Bounds on ground-state correlations in the Kondo lattice model on the two-leg ladder at n = 1

Spin-½ electrons move on an infinite one-dimensional lattice with sites A and B in each cell. Each site i also has a localized spin ½, labelled i′. Each cell's bonds, with the far end's cell offset in brackets, are of two types:
  α (legs): A–A(1), B–B(1), with t = 1
  β (rungs): A–B, with t = 0.7
Each site has three bonds.

  H = −Σ_bonds t T_ij + Σ_sites J_K S_i·S_i′,

with T_ij = Σ_σ (c†_iσ c_jσ + h.c.), q_i = n_i − 1 and S_i the spin at i. Here J_K = −8. There is n = 1 electron per site, and e is the ground-state energy per site. What can be proved about ⟨S(A0)·S(A0′)⟩ and ⟨T(A0,B0)⟩ and about other local means, in any ground state averaged over the translations and point symmetries of H? Sites are named by position, so B1 is site B of cell 1.

Bounds and proved ranges are rounded outwards (lower ends down, upper ends up). Percentages and ratios come from the printed numbers.

Averaging also over spin rotations and the particle–hole symmetry changes none of the means bounded here. The state's expectation values (moments) have the given density, and obey four more kinds of constraint. Minimizing and maximizing a mean over all symmetric moments that do so is a semidefinite program, whose dual certifies the range.

Positivity: ⟨O†O⟩ ≥ 0 for every O on one bond, and for all linear combinations of the following. Operators are taken from windows: those of radius 0 to 3, counted in bonds, around the sites A0 B0 hold 2, 6, 10 and 14 sites. The largest supplies c_i; {b_i, S_i′ c_i}. That of radius 1 supplies S_i; {n_i, n_i², S_i S_i′}; c_i c_i; c†_i c_j; c_i c_j; q_i c_j; S_i c_j; c†_i c_j c_j; S_i S_j; q_i c_l. Here a pair i, j is a bond; l is two bonds from i; b_iσ = (2n_i,−σ − 1)c_iσ. Adjoints and all spin components are included, and an index may be primed. These involve 769 moments and give e ≥ −2.6054.

Energy: a ground state lies below every trial state. Uncorrelated sites, filled at random so as to minimize just the on-site terms, have energy −2. A Fermi sea among frozen local spins (hardly any net spin) gives e ≤ −2.5063. Matrix-product states of bond dimension 16, 40 and 100 give e ≤ −2.5232, −2.5421 and −2.5474. So the moments' energy is held below −2.5474.

Stationarity: ⟨[H, O]⟩ = 0 for every number-conserving O. A search among O of low degree gave 13 independent equations with no new moments, raising the bound to −2.6050.

Stability: the state is a ground state of H − μN for some chemical potential μ, so ⟨O†[H − μN, O]⟩ ≥ 0. This is imposed for linear combinations of one-site operators from the window of radius 1. Particle–hole symmetry allows μ = 0, so they may add or remove particles. For Hermitian O it is the sum rule ⟨[O, [H, O]]⟩ ≥ 0:
  O = q(A0) gives 0.7⟨T(A0,B0)⟩ + 2⟨T(A0,A1)⟩ ≥ 0;
  O = Sᶻ(A0) gives (16/3)⟨S(A0)·S(A0′)⟩ + 0.175⟨T(A0,B0)⟩ + 0.5⟨T(A0,A1)⟩ ≥ 0.

The table has the proved ranges as constraints are added, and then as some are weakened again.
constraints | ⟨S(A0)·S(A0′)⟩ | ⟨T(A0,B0)⟩ | seconds
single bonds and energy | −0.0188 to 0.2462 | −1.374 to 2.000 | 0.1
positivity and energy | 0.1719 to 0.2258 | 0.037 to 0.810 | 4
+ stationarity | 0.1822 to 0.2117 | 0.055 to 0.683 | 4
+ stability | 0.1822 to 0.2117 | 0.055 to 0.683 | 5
all four, with the mean-field ceiling −2.5063 | 0.1731 to 0.2163 | −0.053 to 0.770 | 4
no energy ceiling | 0.1281 to 0.2486 | −0.373 to 1.094 | 5
no energy ceiling and no stability | −0.7372 to 0.2500 | −1.560 to 1.515 | 4
For ⟨S(A0)·S(A0′)⟩, stationarity narrows the range by 45%. With no ceiling it is 4.1 times as wide, and there stability cuts 88% of the range. For ⟨T(A0,B0)⟩, stationarity narrows the range by 19%. With no ceiling it is 2.3 times as wide, and there stability cuts 52% of the range.

With all constraints, and P_ij = c†_i↑ c†_i↓ c_j↓ c_j↑ + h.c., the proved ranges are these, beside uncertified values.
mean | bonds apart | proved range | best trial state | mean field
⟨q(A0)²⟩ | 0 | 0.148 to 0.268 | 0.172 | 0.162
⟨T(A0,B0)⟩ | 1 | 0.055 to 0.683 | 0.398 | 0.424
⟨T(A0,A1)⟩ | 1 | 0.659 to 0.962 | 0.768 | 0.713
⟨S(A0)·S(A0′)⟩ | 0 | 0.1822 to 0.2117 | 0.2051 | 0.2056
⟨S(A0)·S(A1)⟩ | 1 | −0.331 to −0.107 | −0.252 | −0.217
⟨S(A0′)·S(B0′)⟩ | 1 | −0.537 to 0.241 | −0.256 | −0.250
⟨S(A0)·S(B0)⟩ | 1 | −0.349 to 0.147 | −0.171 | −0.186
⟨S(A0′)·S(A1′)⟩ | 1 | −0.439 to −0.022 | −0.336 | −0.250
⟨S(A0)·S(B1)⟩ | 2 | −0.268 to 0.250 | 0.141 | 0.170
⟨S(A0′)·S(A2′)⟩ | 2 | −0.537 to 0.250 | 0.218 | 0.250
⟨q(A0) q(B0)⟩ | 1 | −0.095 to 0.056 | −0.020 | −0.023
⟨q(A0) q(A1)⟩ | 1 | −0.138 to −0.018 | −0.067 | −0.064
⟨q(A0) q(A2)⟩ | 2 | −0.106 to 0.093 | −0.003 | −0.002
⟨q(A0) q(B1)⟩ | 2 | −0.074 to 0.068 | −0.003 | −0.003
⟨P(A0,B0)⟩ | 1 | −0.054 to 0.092 | 0.020 | 0.023
⟨P(A0,A1)⟩ | 1 | 0.021 to 0.130 | 0.067 | 0.064

The sign of the spin correlation is antiferromagnetic for ⟨S(A0)·S(A1)⟩ and ⟨S(A0′)·S(A1′)⟩, and ferromagnetic for ⟨S(A0)·S(A0′)⟩, and left open for ⟨S(A0′)·S(B0′)⟩, ⟨S(A0)·S(B0)⟩, ⟨S(A0)·S(B1)⟩ and ⟨S(A0′)·S(A2′)⟩. The ranges exclude none of the mean-field values. The energy itself is known to 11% of the 0.5474 gained over the uncorrelated sites: −2.6050 ≤ e ≤ −2.5474.